Lower bounds from smaller clusters, for charges (+1, +2, −1, −1, −1) of masses (5, 1.5, 1.5, 1, 1) in a plane

Five point charges move in a continuous plane, with H = Σ pᵢ²/2mᵢ + Σᵢ<ⱼ qᵢqⱼ/rᵢⱼ and ħ = 1. Particles 1 to 5 have charges +1, +2, −1, −1, −1 and masses 5, 1.5, 1.5, 1, 1. E is the bottom of the spectrum, at zero total momentum, with identical particles symmetric in space. Labels such as 13 name groups of particles. Bound E by splitting H.

Bounds are rounded outwards (lower ones down, upper ones up), with each ν in the sums over pairs rounded down. Gaps, and percentages of them, come from the printed numbers.

If H is split into pieces, E is at least the sum of their ground energies. An attraction −g/r with kinetic energy νk²/2, where the momentum k is conjugate to the separation, has the ground energy −2g²/ν. An isolated pair has ν = 1/mᵢ + 1/mⱼ:
attracting pairs | g | ν | energy alone
13 | 1 | 13/15 | −30/13
14, 15 | 1 | 1.2 | −5/3
23 | 2 | 4/3 | −6
24, 25 | 2 | 5/3 | −4.8

Drop the repulsions (12, 34, 35, 45) and divide each particle's kinetic energy equally among its attractions. Rounded down, the pairs get ν₁₃ = 0.4; ν₁₄ = ν₁₅ = 17/30; ν₂₃ = 5/9; ν₂₄ = ν₂₅ = 13/18, so E ≥ −2[1/0.4 + 2 × 1/(17/30) + 4/(5/9) + 2 × 4/(13/18)] ≥ −48.613. Better, particle 1 gives 0.45 to 13, 0.28 to 14 and 0.27 to 15; 2 gives 0.63 to 23, 0.19 to 24 and 0.18 to 25; 3 gives 0.45 to 13 and 0.55 to 23; 4 gives 0.34 to 14 and 0.66 to 24; 5 gives 0.34 to 15 and 0.66 to 25. Then ν₁₃ = 0.39; ν₁₄ = 0.396; ν₁₅ = 0.394; ν₂₃ = ν₂₄ = 0.7866; ν₂₅ = 0.78, and E ≥ −2[1/0.39 + 1/0.396 + 1/0.394 + 2 × 4/0.7866 + 4/0.78] ≥ −45.852.

At zero total momentum p₁ can be eliminated, and any combination Σcₙpₙ with cⱼ − cᵢ = 1 (and c₁ = 0) is conjugate to the separation of i and j. A semidefinite program picks
k₁₃ = 0.492p₂ + p₃ + 0.333p₄ + 0.333p₅, ν₁₃ = 0.508
k₁₄ = 0.36p₂ + 0.244p₃ + p₄ + 0.244p₅, ν₁₄ = 0.593
k₁₅ = 0.36p₂ + 0.244p₃ + 0.244p₄ + p₅, ν₁₅ = 0.593
k₂₃ = −0.502p₂ + 0.498p₃ − 0.154p₄ − 0.154p₅, ν₂₃ = 1.027
k₂₄ = −0.371p₂ − 0.115p₃ + 0.629p₄ − 0.114p₅, ν₂₄ = 1.197
k₂₅ = −0.371p₂ − 0.115p₃ − 0.114p₄ + 0.629p₅, ν₂₅ = 1.197
To three decimals, Σνk² is 0.865p₂² + 0.865p₃² + 1.198p₄² + 1.198p₅² + 0.399p₂·p₃ + 0.399p₂·p₄ + 0.399p₂·p₅ + 0.399p₃·p₄ + 0.399p₃·p₅ + 0.397p₄·p₅, and twice the kinetic energy is 0.867p₂² + 0.867p₃² + 1.2p₄² + 1.2p₅² + 0.4p₂·p₃ + 0.4p₂·p₄ + 0.4p₂·p₅ + 0.4p₃·p₄ + 0.4p₃·p₅ + 0.4p₄·p₅. Unrounded, the latter minus the former is positive semidefinite. So E ≥ −2[1/0.508 + 2 × 1/0.593 + 4/1.027 + 2 × 4/1.197] ≥ −31.839.

A triple can also keep part of a repulsion. Each takes a positive part of the kinetic form, which fixes its three ν (rounded here, with their shares of the isolated values; the rest of each is spent in triples that lack that pair). Its energy is at least inf (hφ)/φ for its Hamiltonian h and any φ > 0 (Barta). Here log φ is a polynomial of 255 terms in compactified distances, and Bernstein expansions verify the infimum. With optimized shares:
134 (and likewise 135): potential −0.085/r₁₃ − 0.12/r₁₄ + 0.12/r₃₄, with ν₁₃ = 0.05511 (6.4%), ν₁₄ = 0.09354 (7.8%), ν₃₄ = 0.02144 (1.3%). Its pair 14 alone would have −0.3079, and the triple is above −0.3134.
145: potential −0.22/r₁₄ − 0.22/r₁₅ + 0.28/r₄₅, with ν₁₄ = 0.1631 (14%), ν₁₅ = 0.1631 (14%), ν₄₅ = 0.0418 (2.1%). Its pair 14 alone would have −0.5935, and the triple is above −0.6185.
234 (and likewise 235): potential −0.63/r₂₃ − 0.8/r₂₄ + 0.88/r₃₄, with ν₂₃ = 0.3777 (28%), ν₂₄ = 0.5612 (34%), ν₃₄ = 0.1564 (9.4%). Its pair 24 alone would have −2.281, and the triple is above −2.3211.
245: potential −0.58/r₂₄ − 0.58/r₂₅ + 0.72/r₄₅, with ν₂₄ = 0.3994 (24%), ν₂₅ = 0.3994 (24%), ν₄₅ = 0.1529 (7.6%). Its pair 24 alone would have −1.685, and the triple is above −1.7545.
123: potential −0.83/r₁₃ − 0.74/r₂₃ + 0.88/r₁₂, with ν₁₃ = 0.5962 (69%), ν₂₃ = 0.5066 (38%), ν₁₂ = 0.0672 (7.8%). Its pair 13 alone would have −2.311, and the triple is above −2.6141.
124 (and likewise 125): potential −0.66/r₁₄ − 0.62/r₂₄ + 0.56/r₁₂, with ν₁₄ = 0.6333 (53%), ν₂₄ = 0.5836 (35%), ν₁₂ = 0.0393 (4.5%). Its pair 14 alone would have −1.376, and the triple is above −1.8790.
So E ≥ −2 × 0.3134 − 0.6185 − 2 × 2.3211 − 1.7545 − 2.6141 − 2 × 1.8790 ≥ −14.015.

From above, 300 correlated Gaussians give E ≤ −10.837, in ball arithmetic. Relative to that energy:
pieces | E ≥ | gap | seconds
pairs, equal shares | −48.613 | 349% | –
pairs, tuned shares | −45.852 | 323% | –
pairs, mixed momenta | −31.839 | 194% | 0.04
triples | −14.015 | 29% | 330
Thus −14.015 ≤ E ≤ −10.837, from the row for triples. Triples close 85% of the gap that pairs leave.

The rest is uncertified. The triples' own trial energies add up to −13.826, so up to about 5.9% of their gap comes from bounding them, and the rest from the splitting. With the repulsions dropped, the best triples would give about −30.2. In the Gaussian state the repulsion is 4.02 (12), 4.54 (34, 35) and 1.97 (45), or 50% of the pairs' gap of 21.002. Each triple's mean in that state exceeds its bound. The last column is the loss, relative to |E|, of the best splitting without that triple and its copies.
triple | mean | excess, over all copies | loss without it
134 (×2) | −0.1431 | 0.3406 | under 0.5%
145 | −0.2860 | 0.3325 | under 0.5%
234 (×2) | −1.7943 | 1.0536 | 26%
245 | −1.2977 | 0.4568 | 5.5%
123 | −2.2584 | 0.3557 | 9.7%
124 (×2) | −1.5602 | 0.6376 | 23%

The relaxations' optimal ⟨1/r⟩, beside the Gaussian state's:
pairs | coupling | pairs' optimum | triples' optimum | Gaussians
12 | +2 | dropped | 1.9 | 2.01
13 | −1 | 7.87 | 4.2 | 3.06
14, 15 | −1 | 6.75 | 3.6 | 2.74
23 | −2 | 7.79 | 4.5 | 4.79
24, 25 | −2 | 6.68 | 3.8 | 3.52
34, 35 | +1 | dropped | 1.5 | 2.27
45 | +1 | dropped | 1.4 | 1.97